Five impenetrable particles of unequal masses

Point particles of masses 3, 4, 1, 3 and 4 keep that order in a hard box of length 1. H = −Σ(1/mᵢ)∂ᵢ², and ψ vanishes at every contact, so this is a billiard in a 5-simplex. Bound its ground energy E, in units of π².

Bounds are rounded outwards (lower ones down, upper ones up). Percentages come from the printed bounds.

Equal masses m are free fermions with E = 55/m, and adding mass lowers E, so 55/4 ≤ E ≤ 55.

Let s₀, …, s₅ be the gaps. Their product φ is positive, and its local energy Hφ/φ, whose minimum is a lower bound (Barta), is 2/(3s₀s₁) + 1/(2s₁s₂) + 2/(s₂s₃) + 2/(3s₃s₄) + 1/(2s₄s₅). Apply AM–GM with the weights (6, 3, 8, 3, 5)/25. The resulting monomial is least at s = (6, 9, 11, 11, 8, 5)/50, so π²E ≥ 8×25³/(5⁵·6⁶·8¹⁶·9¹²·11²²·12³·18⁶·20⁵)^(1/25), or E ≥ 13.57.

Dropping the kinetic energy of every (k + 1)-th particle turns it into a wall that may stand anywhere. A block between walls costs e/length², and by Hölder the blocks together cost at least (Σ∛e)³. Unequal blocks are triangles and tetrahedra, certified by finite elements. Their e and all cube roots are rounded down.

k | frozen particles | blocks' masses and e | cost
1 | 1, 3, 5 | (4) 1/4; (3) 1/3 | (0.629 + 0.693)³ ≥ 2.310
1 | 2, 4 | (3) 1/3; (1) 1; (4) 1/4 | (0.693 + 1 + 0.629)³ ≥ 12.51
2 | 1, 4 | (4, 1) 2.812; (4) 1/4 | (1.411 + 0.629)³ ≥ 8.489
2 | 2, 5 | (3) 1/3; (1, 3) 3.111 | (0.693 + 1.459)³ ≥ 9.966
2 | 3 | (3, 4) 1.450; (3, 4) 1.450 | (1.131 + 1.131)³ ≥ 11.57
3 | 1, 5 | (4, 1, 3) 6.515 | (1.867)³ ≥ 6.507
3 | 2 | (3) 1/3; (1, 3, 4) 6.752 | (0.693 + 1.890)³ ≥ 17.23
3 | 3 | (3, 4) 1.450; (3, 4) 1.450 | (1.131 + 1.131)³ ≥ 11.57
3 | 4 | (3, 4, 1) 6.896; (4) 1/4 | (1.903 + 0.629)³ ≥ 16.23

Each particle moves in k of its k + 1 rows, so E ≥ 2.310 + 12.51 ≥ 14.82, E ≥ (8.489 + 9.966 + 11.57)/2 ≥ 15.01 and E ≥ (6.507 + 17.23 + 11.57 + 16.23)/3 ≥ 17.17. From above, try Πsᵃ, with a power a for each gap.

gap | adjacent Σ1/m | a | Σ(1/m)/(2a − 1) | mean s
s₀ | 1/3 | 1 | 1/3 | 3/22 = 0.136
s₁ | 1/3 + 1/4 = 7/12 | 5/4 | 7/18 | 3.5/22 = 0.159
s₂ | 1/4 + 1 = 5/4 | 7/4 | 1/2 | 4.5/22 = 0.205
s₃ | 1 + 1/3 = 4/3 | 7/4 | 8/15 | 4.5/22 = 0.205
s₄ | 1/3 + 1/4 = 7/12 | 5/4 | 7/18 | 3.5/22 = 0.159
s₅ | 1/4 | 1 | 1/4 | 3/22 = 0.136

With Σ(2a + 1) = 22 and the fourth column's sum, Dirichlet's integral gives π²E ≤ 21×20×(431/180)/4. A polynomial factor improves on it:

degree | terms | E ≤ | excess over 17.23 | time
0 | 1 | 25.48 | 48% | 3 ms
1 | 6 | 25.34 | 47% | 4 ms
2 | 21 | 23.12 | 34% | 6 ms
3 | 56 | 22.61 | 31% | 8 ms

So 17.23 ≤ E ≤ 22.61, where the lower bound is the cost of freezing particle 2, since each row is a bound by itself. The last trial state has the mean gaps (0.133, 0.160, 0.209, 0.213, 0.162, 0.123).